Freezing one spin at a time: a lower bound for a 12-site piece of the triangular lattice in the attractive Hubbard model

The sites, with one orbital each, lie on a triangular grid:

   1           2
 3   4   5   6   7   8
   9  10  11      12

The 19 nearest-neighbour bonds are 3–4–5–6–7–8, 9–10–11, 1–3, 1–4, 2–6, 2–7, 3–9, 4–9, 4–10, 5–10, 5–11, 6–11, 7–12 and 8–12. The Hamiltonian is H = −Σ tᵢⱼhᵢⱼ + U Σ nᵢ↑nᵢ↓, where hᵢⱼ = Σσ (c†ᵢσ cⱼσ + h.c.) hops along a bond. The hopping tᵢⱼ is 0.5 on 1–3, and 1 on the other bonds, with U = −4.

We bound E₀, the lowest energy of this finite lattice model with 12 electrons, from below using only 12×12 matrices.

Bounds are rounded outwards (lower ones down, upper ones up), unless marked “about”. Gaps and percentages come from the printed numbers.

The one-electron levels are −3.521, −2.627, −1.743, −0.791, −0.225, 0.425, 0.734, 1, 1.264, 1.529, 1.909 and 2.047, so 12 free electrons close a shell below a gap of 0.309. Minimizing the one-body part and the interaction separately gives about −40.96. From above, the best determinant found gives −31.040 and a Lanczos vector of spin 0 over 853,776 determinants gives E₀ ≤ −32.815, a correlation energy of 1.775.

Every multiplet has a state with six electrons of each spin. Write H = H↑ + H↓, where H↑ has the up spins' one-body terms and half of the interaction. The down electrons don't move in H↑ (a Falicov–Kimball model), so its minimum is found by freezing them on six sites, lowering those by 2, and filling the lowest six levels. H↓ has the same minimum. There are 924 patterns, in 672 symmetry classes, and all were bounded in interval arithmetic in 0.02 s. These are the lowest eight and the highest two. A bond is cut if just one of its ends holds a frozen electron.

frozen on | equivalent patterns | bonds cut | moving electrons there | energy ≥
{1, 2, 3, 6, 8, 10} | 2 | 13 | 4.77 | −16.8215
{1, 2, 5, 8, 9, 11} | 2 | 14 | 4.82 | −16.7734
{1, 2, 3, 8, 10, 11} | 2 | 12 | 4.74 | −16.7701
{1, 2, 3, 5, 8, 10} | 2 | 13 | 4.76 | −16.7240
{1, 2, 6, 8, 9, 10} | 2 | 13 | 4.75 | −16.7098
{1, 2, 3, 5, 8, 9} | 2 | 12 | 4.77 | −16.6738
{1, 2, 5, 8, 9, 12} | 1 | 13 | 4.86 | −16.6638
{1, 2, 3, 6, 7, 10} | 1 | 11 | 4.68 | −16.6478
{4, 5, 6, 7, 8, 12} | 1 | 9 | 4.27 | −15.5563
{2, 4, 5, 6, 7, 8} | 2 | 9 | 4.38 | −15.4965

With {1, 2, 3, 6, 8, 10} frozen, the filled levels are −4.487, −3.834, −2.904, −2.523, −1.726 and −1.347, and the next is 0.086. Before rounding, the filled levels add up to the table's first energy, so E₀ ≥ 2×(−16.8215) = −33.6430. That closes 90% of the distance from −40.96 to the upper bound and leaves 47% of the correlation energy.

Nothing yet makes the frozen and the moving electrons share one density, as the two spins do at Sᶻ = 0 in any multiplet. Adding Σ wᵢ(nᵢ↑ − nᵢ↓) to H↑ and subtracting it from H↓ leaves H unchanged, and keeps the halves mirror images. A moving electron now pays wᵢ and a frozen one −wᵢ. The table gives mean densities per spin and site for the pattern above, each rounded on its own, and tuned values of w, with w₁ = 0.

equivalent sites | frozen | moving | trial state | w
1 | 1 | 0.93 | 0.88 | 0
2 | 1 | 0.87 | 0.65 | 0.27
3 | 1 | 0.81 | 0.71 | 0.28
4 | 0 | 0.21 | 0.32 | 0.78
5 | 0 | 0.22 | 0.39 | 0.71
6 | 1 | 0.72 | 0.43 | 0.55
7 | 0 | 0.22 | 0.34 | 0.61
8, 12 | 1/2 | 0.44 | 0.42 | 0.39
9 | 0 | 0.20 | 0.46 | 0.39
10 | 1 | 0.71 | 0.51 | 0.47
11 | 0 | 0.21 | 0.47 | 0.56

lowest patterns now | bonds cut | filled levels' sum ≥ | Σw over the pattern | energy ≥
{1, 2, 3, 6, 8, 10} | 13 | −14.6461 | 1.96 | −16.6061
{1, 2, 5, 8, 9, 11} | 14 | −14.2854 | 2.32 | −16.6054
{1, 2, 3, 4, 8, 11} | 11 | −14.3240 | 2.28 | −16.6040
{1, 3, 4, 6, 8, 11} | 11 | −14.0434 | 2.56 | −16.6034
{2, 4, 6, 8, 9, 10} | 12 | −13.7534 | 2.85 | −16.6034
{1, 5, 7, 8, 9, 11} | 14 | −13.9434 | 2.66 | −16.6034

So E₀ ≥ 2×(−16.6061) = −33.2122, and the gap shrinks by 52%, to 22% of the correlation energy. For other U and electron numbers N the same steps give:

U | N | a lowest pattern at w = 0 | bonds cut | E₀ ≥ | with tuned w | E₀ ≤ (determinant)
0.5 | 12 | {4, 5, 7, 8, 11, 12} | 10 | −15.764 | −15.506 | −15.411
2 | 12 | {4, 5, 7, 8, 9, 11} | 13 | −12.637 | −12.036 | −10.878
4 | 12 | {4, 5, 7, 8, 9, 11} | 13 | −9.643 | −8.984 | −6.303
8 | 12 | {4, 5, 7, 8, 9, 11} | 13 | −6.161 | −5.717 | −3.272
16 | 12 | {3, 4, 6, 7, 8, 10} | 14 | −3.346 | −3.174 | −1.651
−4 | 6 | {4, 7, 11} | 12 | −21.463 | −20.919 | −19.306
−4 | 8 | {2, 4, 8, 11} | 12 | −25.949 | −25.840 | −23.464
−4 | 10 | {1, 2, 5, 8, 9} | 13 | −30.196 | −29.821 | −27.550
−4 | 14 | {1, 2, 3, 6, 8, 10, 12} | 13 | −36.781 | −36.361 | −34.501
−4 | 16 | {1, 2, 3, 5, 8, 10, 11, 12} | 12 | −39.906 | −39.293 | −37.730
−4 | 18 | {1, 2, 3, 5, 6, 8, 9, 11, 12} | 11 | −42.482 | −41.883 | −40.716